Which solvable potential comes closest to a Coulomb-plus-logarithmic potential for charmonium?

In the continuum in three dimensions, H = −0.625∇² + V(r), in GeV and GeV⁻¹, for two quarks of mass 1.6, with V(r) = −0.3/r + 0.6 ln r. With n radial nodes, bound the levels (n = 0, ℓ = 3), (n = 1, ℓ = 2), (n = 3, ℓ = 0) and (n = 0, ℓ = 6) by pointwise comparison with solvable potentials. Errors, in brackets, are relative to the kinetic energy.

Bounds are rounded outwards (lower ones down, upper ones up). Errors and the gap come from the printed numbers.

Let U be V plus the centrifugal term. If U − W ≥ c everywhere, min–max puts each level above c plus W's level, and U − W ≤ c puts it below. Each c is proved in interval arithmetic, for rounded parameters. Only some of the forms tried are listed. On each side the last is the best, leaving aside any that barely improves on a simpler one. Errors are measured from the middle of the node count's interval.

For n = 0, ℓ = 3, U = −0.3/r + 0.6 ln r + 7.5/r², and a validated node count gives 1.32999 < E < 1.33000, with a kinetic energy near 0.327.
- The Coulomb form, W = 0.625[s(s − 1)/r² − b/r], has the level 0.625[−b²/(2n + 2s)²]. With s = 4 and b = 5.82: W = 7.5/r² − 3.6375/r and U − W ≥ 1.6296, tightest at r ≈ 5.5. Adding 0.625[−(5.82/8)²] ≈ −0.3308 gives E ≥ 1.298 (9.8%).
- The Pöschl–Teller form, W = 0.625[α²s(s − 1)/sinh²(αr) − α²b(b + 1) sech²(αr)], has the level 0.625[−α²(b − s − 2n)²] if b > s + 2n. With α = 0.14, s = 3.36 and b = 7.76: W = 0.0971376/sinh²(0.14r) − 0.8327256 sech²(0.14r) and U − W ≥ 1.56405, tightest at r ≈ 4.0 and 7.1. Adding 0.625[−(0.14·4.4)²] ≈ −0.23716 gives E ≥ 1.3268 (0.98%).
- From below, the search found no gain from moving s away from 4 in the Coulomb form.
- The oscillator form, W = 0.625[s(s − 1)/r² + b²r²], has the level 0.625[b(4n + 2s + 1)]. With s = 4 and b = 0.115: W = 7.5/r² + 0.008265625r² and U − W ≤ 0.7287, tightest at r ≈ 6.3. Adding 0.625[0.115·9] ≈ 0.6469 gives E ≤ 1.376 (14%).
- The trigonometric Rosen–Morse form, W = 0.625[s(s − 1)α²/sin²(αr) − bα cot(αr)], has the level 0.625[−b²/(2n + 2s)² + α²(n + s)²] inside a wall at π/α. With α = 0.12, s = 4.8 and b = 6.85: W = 0.16416/sin²(0.12r) − 0.51375 cot(0.12r) and U − W ≤ 1.44252, tightest at r ≈ 4.0 and 7.7. Adding 0.625[0.576² − (6.85/9.6)²] ≈ −0.11085 gives E ≤ 1.3317 (0.52%).
- From above, the search found no gain from moving s away from 4 in the oscillator form.
The gap is 1.5%. This is how far the two best curves lie from U:
r | 3 | 4.3 | 5.9 | 7.9 | 10
probability inside r | 2% | 15% | 49% | 86% | 98%
Pöschl–Teller, below | 0.01058 | 0.00038 | 0.00112 | 0.00088 | 0.01571
trigonometric Rosen–Morse, above | 0.00796 | 0.00014 | 0.00097 | 0.00008 | 0.00521

For n = 1, ℓ = 2, U = −0.3/r + 0.6 ln r + 3.75/r², and a validated node count gives 1.39240 < E < 1.39241, with a kinetic energy near 0.327.
- Coulomb, with s = 3 and b = 5.78: W = 3.75/r² − 3.6125/r and U − W ≥ 1.6251, tightest at r ≈ 5.5. Adding 0.625[−(5.78/8)²] ≈ −0.3263 gives E ≥ 1.298 (29%).
- Pöschl–Teller, with α = 0.15, s = 2.45 and b = 7.87: W = 0.04995703125/sinh²(0.15r) − 0.98165953125 sech²(0.15r) and U − W ≥ 1.5459, tightest at r ≈ 2.5 and 8.3. Adding 0.625[−(0.15·3.42)²] ≈ −0.1645 gives E ≥ 1.381 (3.5%).
- Oscillator, with s = 3 and b = 0.0921: W = 3.75/r² + 0.00530150625r² and U − W ≤ 0.8715, tightest at r ≈ 7.8. Adding 0.625[0.0921·11] ≈ 0.6332 gives E ≤ 1.505 (34%).
- Trigonometric Rosen–Morse, with α = 0.13, s = 3.75 and b = 6: W = 0.10892578125/sin²(0.13r) − 0.4875 cot(0.13r) and U − W ≤ 1.40943, tightest at r ≈ 2.7 and 8.8. Adding 0.625[0.6175² − (6/9.5)²] ≈ −0.01099 gives E ≤ 1.3985 (1.9%).

For n = 3, ℓ = 0, U = −0.3/r + 0.6 ln r, and a validated node count gives 1.5144 < E < 1.5145, with a kinetic energy near 0.328.
- Coulomb, with s = 1 and b = 5.8: W = −3.625/r and U − W ≥ 1.6273, tightest at r ≈ 5.5. Adding 0.625[−(5.8/8)²] ≈ −0.3285 gives E ≥ 1.298 (66%).
- Pöschl–Teller, with α = 0.2, s = 0.64 and b = 8.34: W = −0.00576/sinh²(0.2r) − 1.94739 sech²(0.2r) and U − W ≥ 1.4862, tightest at r ≈ 0.50 and 9.3. Adding 0.625[−(0.2·1.7)²] ≈ −0.0723 gives E ≥ 1.413 (31%).
- Oscillator, with s = 1 and b = 0.067: W = 0.002805625r² and U − W ≤ 1.073, tightest at r ≈ 11. Adding 0.625[0.067·15] ≈ 0.6281 gives E ≤ 1.702 (57%).
- Trigonometric Rosen–Morse, with α = 0.15, s = 1.77 and b = 4.06: W = 0.01916578125/sin²(0.15r) − 0.380625 cot(0.15r) and U − W ≤ 1.3621, tightest at r ≈ 1.0 and 11. Adding 0.625[0.7155² − (4.06/9.54)²] ≈ 0.2068 gives E ≤ 1.569 (17%).

For n = 0, ℓ = 6, U = −0.3/r + 0.6 ln r + 26.25/r², and a validated node count gives 1.675453 < E < 1.675454, with a kinetic energy near 0.315.
- Coulomb, with s = 7 and b = 9.91: W = 26.25/r² − 6.19375/r and U − W ≥ 1.9708, tightest at r ≈ 9.8. Adding 0.625[−(9.91/14)²] ≈ −0.3132 gives E ≥ 1.657 (5.9%).
- Pöschl–Teller, with α = 0.077, s = 5.92 and b = 14.2: W = 0.107931516/sinh²(0.077r) − 0.7998221 sech²(0.077r) and U − W ≥ 1.928521, tightest at r ≈ 7.6 and 12. Adding 0.625[−(0.077·8.28)²] ≈ −0.254052 gives E ≥ 1.67446 (0.32%).
- Oscillator, with s = 7 and b = 0.0663: W = 26.25/r² + 0.00274730625r² and U − W ≤ 1.0796, tightest at r ≈ 11. Adding 0.625[0.0663·15] ≈ 0.6216 gives E ≤ 1.702 (8.4%).
- Trigonometric Rosen–Morse, with α = 0.069, s = 8.39 and b = 11.8: W = 0.1844949988125/sin²(0.069r) − 0.508875 cot(0.069r) and U − W ≤ 1.775717, tightest at r ≈ 7.7. Adding 0.625[0.57891² − (11.8/16.78)²] ≈ −0.099612 gives E ≤ 1.67611 (0.21%).

By these comparisons, the step from (n = 0, ℓ = 3) up to (n = 1, ℓ = 2) is between 0.049 and 0.072, which proves their order.